Relaxation rate of a kinetically constrained spin chain

In equilibrium the sites of an infinite chain independently hold 0 or 1, with probabilities 1/2 and 1/2. Site i is redrawn at rate 1 in the surroundings 0·10, 0·11, 1·00, 1·10, 1·11 and at rate 2 in the surroundings 1·01 (the dot is site i), and is frozen otherwise. Bound the generator's gap Δ.

All bounds are rounded outwards (lower ones down, upper ones up). The percentage width comes from the printed bounds.

Minus the generator is H = Σhᵢ, where hᵢ = g(1 − average over site i), and the rate g depends on the context, which is written with a dot for that site. A site with 11 on its right is always mobile, so that string can spread to free any site, and only constants are invariant.

On 2 free sites (in parentheses) between fixed ones, the nonzero blocks of H are
0(00,01,10,11)10 (and 2 more with this spectrum): [[1,−1,0,0], [−1,2,0,−1], [0,0,1,−1], [0,−1,−1,2]]/2, characteristic polynomial x(x − 1)(2x² − 4x + 1), eigenvalues 0, (2 − √2)/2, 1, (2 + √2)/2
0(01,10,11)00: [[1,0,−1], [0,1,−1], [−1,−1,2]]/2, eigenvalues 0, 1/2, 3/2
0(01,10,11)01: [[1,0,−1], [0,2,−2], [−1,−2,3]]/2, characteristic polynomial x(2x² − 6x + 3), eigenvalues 0, (3 − √3)/2, (3 + √3)/2
1(00,01,10,11)01: [[1,0,−1,0], [0,1,0,−1], [−1,0,3,−2], [0,−1,−2,3]]/2, characteristic polynomial x(x − 1)(x² − 3x + 1), eigenvalues 0, (3 − √5)/2, 1, (3 + √5)/2
1(00,01,10,11)10 (and 1 more with this spectrum): [[3,−1,−2,0], [−1,2,0,−1], [−2,0,3,−1], [0,−1,−1,2]]/2, characteristic polynomial x(x − 1)(2x² − 8x + 7), eigenvalues 0, 1, (4 − √2)/2, (4 + √2)/2

On 3 free sites, the slowest blocks of H are
0(000,001,010,011,100,101,110,111)10 (and 1 more with this spectrum): [[1,−1,0,0,0,0,0,0], [−1,2,0,−1,0,0,0,0], [0,0,2,−1,0,0,−1,0], [0,−1,−1,3,0,0,0,−1], [0,0,0,0,3,−1,−2,0], [0,0,0,0,−1,2,0,−1], [0,0,−1,0,−2,0,4,−1], [0,0,0,−1,0,−1,−1,3]]/2, characteristic polynomial x(x − 1)(8x⁶ − 72x⁵ + 248x⁴ − 412x³ + 338x² − 122x + 13), eigenvalues 0, 0.175, 0.664, 1, 1.32, …
1(000,001,010,011,100,101,110,111)00: [[1,0,0,0,−1,0,0,0], [0,3,0,−1,0,−2,0,0], [0,0,2,−1,0,0,−1,0], [0,−1,−1,3,0,0,0,−1], [−1,0,0,0,2,0,−1,0], [0,−2,0,0,0,3,0,−1], [0,0,−1,0,−1,0,3,−1], [0,0,0,−1,0,−1,−1,3]]/2, characteristic polynomial x(64x⁷ − 640x⁶ + 2576x⁵ − 5360x⁴ + 6136x³ − 3768x² + 1095x − 104), eigenvalues 0, 0.173, 0.587, 1.08, 1.40, …

Upper bounds. A test function Σₓe^(ikx)uₓ gives Δ ≤ f/S, its Dirichlet form over its variance, per site. Below, [w] is 1 where the string w occurs and 0 elsewhere. For u = [000000] at k = 0, f sums probability × rate × |change|² over one direction of each move that contributes: 00000(1→0)1 1/128 × 1/2 × 1; 1(1→0)00000 1/128 × 1/2 × 1. S is the Fourier sum of the covariances at all distances. The best few distinct bounds from each length of string, with k the best multiple of π/2 or π/3 for each u:
u | mean | covariance at distance 0, 1, … | k | S | f | Δ ≤
[0] | 1/2 | 1/4 | 0 | 1/4 | 7/32 | 7/8
[00] | 1/4 | 3/16, 1/16 | 0 | 5/16 | 5/32 | 1/2
[01] | 1/4 | 3/16, −1/16 | 0 | 1/16 | 1/16 | 1
[000] | 1/8 | 7/64, 3/64, 1/64 | 0 | 15/64 | 1/16 | 4/15
[101] | 1/8 | 7/64, −1/64, 1/64 | π | 11/64 | 5/32 | 10/11
[0000] | 1/16 | 15/256, 7/256, 3/256, 1/256 | 0 | 37/256 | 1/32 | 8/37
[00000] | 1/32 | 31/1024, 15/1024, 7/1024, 3/1024, … | 0 | 83/1024 | 1/64 | 16/83
[000000] | 1/64 | 63/4096, 31/4096, 15/4096, 7/4096, … | 0 | 177/4096 | 1/128 | 32/177
Optimizing u on 2, 3, 7, 9 sites (2, 4, 64, 256 parameters, 0.6 s) gives Δ ≤ 0.434, 0.221, 0.120, 0.106 at k = 0.

Lower bounds. Let εₘ be the least nonzero level of m consecutive terms with the worst fixed boundary. Terms more than 2 apart commute, so their products are ≥ 0, and ‖h‖ ≤ 2. Squaring the block and adding its translates, as Knabe did, then gives Δ ≥ (mεₘ − 2² × 2)/(m − 2), which no length below makes positive. More flexibly, a semidefinite program makes Σᵢⱼhᵢhⱼ/(m − |i − j|) − γΣhᵢ/m + Y⊗1 − 1⊗Y ≥ 0 on the block, where Y acts on the excited states of m − 1 terms, within each class of strings that they connect. Over all translates Y cancels and only distant products are missing, so H² ≥ γH and Δ ≥ γ.
m | largest matrix | εₘ ≥ | that boundary | unknowns in Y | γ | seconds
3 | 8 | 0.1729 | 1…00 | 42 | 0.0111 | 0.06
4 | 16 | 0.1221 | 1…00 | 210 | 0.0338 | 0.1
5 | 32 | 0.0959 | 1…00 | 930 | 0.0358 | 0.6
6 | 64 | 0.0805 | 1…00 | 3906 | 0.0360 | 15
7 | 128 | 0.0706 | 1…00 | – | not run | 0.07
8 | 256 | 0.0637 | 1…00 | – | not run | 0.3

What mattered at m = 5. Each version of that inequality is limited by a worst block state (uncertified), whose products at distance 0, 1, … add up to about the best γ, in units of its energy. With Y = 0 it has 7, 22, 31, 29, 11% of its energy on successive terms (averaged over degenerate states), whereas Y forces equal shares.
version | % of its energy in the leading contexts | products by distance | γ
Y = 0 | 0·11: 66, 0·10: 22, 1·11: 5, 1·10: 3, the rest: 4 | 1.025, −1.208, 0.067, 0.006, 0.0004 | none
no products beyond distance 2 | 1·00: 40, 0·11: 32, 0·10: 17, 1·10: 7, the rest: 4 | 1.0157, −1.0570, 0.0691 | 0.0277
full | 1·00: 63, 0·11: 18, 0·10: 13, 1·10: 4, the rest: 2 | 1.0057, −1.0309, 0.0576, 0.0031, 0.0002 | 0.0358

So 0.0360 ≤ Δ ≤ 0.106, a width of 66% of the upper bound.